Positive kernels for the spin-½ chain with XX couplings (2/3)^(r − 1) and short-range XX bonds

Each site n ∈ ℤ has a spin Sₙ of length ½ (ħ = 1), and

H = Σₙ Σᵣ J(r) (SˣₙSˣₙ₊ᵣ + SʸₙSʸₙ₊ᵣ) + Σₙ [−0.5 (SˣₙSˣₙ₊₁ + SʸₙSʸₙ₊₁)],

with J(r) = (2/3)^(r − 1) for every r ≥ 1. Bound the ground-state energy per site, e, with no cut-off on the range.

Bounds are rounded outwards (lower ones down, upper ones up), and each term of a lower bound, such as the self-energy, is rounded down. Gaps and percentages come from the printed numbers.

For a block of ℓ adjacent spins with total spin T, let Q(ℓ) = (Tˣ)² + (Tʸ)² ≥ 0. Summed over positions, it holds each pair at distance r < ℓ with weight 2(ℓ − r), and each [(Sˣₙ)² + (Sʸₙ)²] with weight ℓ. Since J = 1, 2/3, 4/9, 8/27, 16/81, 32/243, … is convex, the numbers a(ℓ) = [J(ℓ − 1) − 2J(ℓ) + J(ℓ + 1)]/2 are positive: a(4) = 2/81, a(5) = 4/243, a(6) = 8/729, a(7) = 16/2187, …. Per site, the sum of a(ℓ)Q(ℓ) over ℓ ≥ 4 is ½G(0) [(Sˣₙ)² + (Sʸₙ)²] + Σᵣ G(r) [SˣₙSˣₙ₊ᵣ + SʸₙSʸₙ₊ᵣ], where G equals J for r ≥ 3 and continues inwards along a straight line, G(2) = 16/27, G(1) = 20/27 and G(0) = 8/9. G is called a positive kernel because this operator is nonnegative. Odd blocks have half-integer spin and Q ≥ 1/2, so it is even at least (1/2)[a(5) + a(7) + …] ≥ 0.0148.

Taking that operator out of H leaves J − G = 7/27 at r = 1 and 2/27 at r = 2, the short-range terms, and the self-energy −(4/9) [(Sˣₙ)² + (Sʸₙ)²] = −2/9. Apart from that constant, this is the sum of the translates of

K = −(13/108) (Sˣ₁Sˣ₂ + Sʸ₁Sʸ₂ + Sˣ₂Sˣ₃ + Sʸ₂Sʸ₃) + (2/27) (Sˣ₁Sˣ₃ + Sʸ₁Sʸ₃),

and so at least K's lowest level per site. The sectors of K begin at (4 − √354)/216 ≈ −0.0686 for total Sᶻ = ±½ (3 states) and 0 for ±3/2 (1). So e ≥ −0.0686 − 0.2223 + 0.0148 = −0.2761.

A matrix-product state of bond dimension 24, with blocks of over 49 spins bounded piecewise by Cauchy–Schwarz, gives e ≤ −0.180. It has ⟨Q(4)⟩ = 0.80, ⟨Q(5)⟩ = 0.83, ⟨Q(6)⟩ = 0.97, ⟨Q(7)⟩ = 0.99 and ⟨Q(12)⟩ = 1.01. Its Σ a(ℓ)[⟨Q(ℓ)⟩ − min Q(ℓ)] over 4 ≤ ℓ ≤ 49 is 0.051, which is 53% of the gap from −0.180 down to −0.2761.

Using only blocks with ℓ ≥ 6 gives G(0), …, G(4) ≈ 0.5267, 0.4609, 0.3951, 0.3292, 0.2634, so J − G ≈ 0.5391, 0.2716, 0.1152, 0.0329. Sharing each remaining term unevenly among its copies on five spins gives

K = 0.005 (Sˣ₁Sˣ₂ + Sʸ₁Sʸ₂) + 0.01455 (Sˣ₂Sˣ₃ + Sʸ₂Sʸ₃) + 0.01455 (Sˣ₃Sˣ₄ + Sʸ₃Sʸ₄) + 0.005 (Sˣ₄Sˣ₅ + Sʸ₄Sʸ₅) + 0.115 (Sˣ₁Sˣ₃ + Sʸ₁Sʸ₃) + 0.0416 (Sˣ₂Sˣ₄ + Sʸ₂Sʸ₄) + 0.115 (Sˣ₃Sˣ₅ + Sʸ₃Sʸ₅) + 0.0576 (Sˣ₁Sˣ₄ + Sʸ₁Sʸ₄) + 0.0576 (Sˣ₂Sˣ₅ + Sʸ₂Sʸ₅) + 0.0329 (Sˣ₁Sˣ₅ + Sʸ₁Sʸ₅).

The sectors of K begin at −0.0991 for total Sᶻ = ±½, −0.075 for ±3/2 and 0 for ±5/2. So e ≥ −0.0991 − 0.1317 (self-energy) + 0.0065 (odd blocks) − 0.0001 (rounding of the couplings) = −0.2244.

Below, couplings that fit in a cluster are bounded by minimizing over density matrices with equal left and right marginals. The longer ones are each set to their least value, −0.5 J(r), or absorbed in a kernel that equals J at those distances. It is the straight line, or an optimized one that may hold any squares of weighted sums of 25 adjacent spins and reweight the odd blocks. A gap is the distance to −0.180 as a fraction of |e| ≈ 0.180.

spins | ΣJ beyond the cluster | bond by bond | gap | straight line | gap | optimized | gap | its time
3 | 1.3 | −1.00001 | 456% | −0.276 | 53% | −0.231 | 28% | 0.1 s
4 | 0.89 | −0.778 | 332% | −0.245 | 36% | −0.231 | 28% | 0.1 s
5 | 0.59 | −0.567 | 215% | −0.224 | 24% | −0.211 | 17% | 0.1 s
6 | 0.40 | −0.449 | 149% | −0.213 | 18% | −0.201 | 12% | 0.2 s
7 | 0.26 | −0.351 | 95% | −0.202 | 12% | −0.198 | 10% | 0.3 s
8 | 0.18 | −0.306 | 70% | −0.201 | 12% | −0.198 | 10% | 2 s

Altogether −0.198 ≤ e ≤ −0.180. The lower bound comes from the table's optimized entry for eight spins, by a separate certificate that is not printed. On eight spins the optimized kernel leaves a gap of 0.018, 7.0 times smaller than the 0.126 from bounding far bonds one by one. The kernels there, and the uncertified means of SˣₙSˣₙ₊ᵣ + SʸₙSʸₙ₊ᵣ, are:

r | J | straight-line G | optimized G | mean with the optimized G | in the trial state
0 | – | 0.215 | 0.248 | – | –
1 | 1.0 | 0.195 | 0.237 | 0.002 | 0.013
2 | 0.67 | 0.176 | 0.221 | −0.347 | −0.281
3 | 0.44 | 0.156 | 0.198 | −0.002 | −0.076
4 | 0.30 | 0.137 | 0.170 | 0.203 | 0.108
5 | 0.20 | 0.117 | 0.141 | −0.002 | 0.056
6 | 0.13 | 0.098 | 0.111 | −0.347 | −0.058
7 | 0.088 | 0.078 | 0.084 | 0.002 | −0.040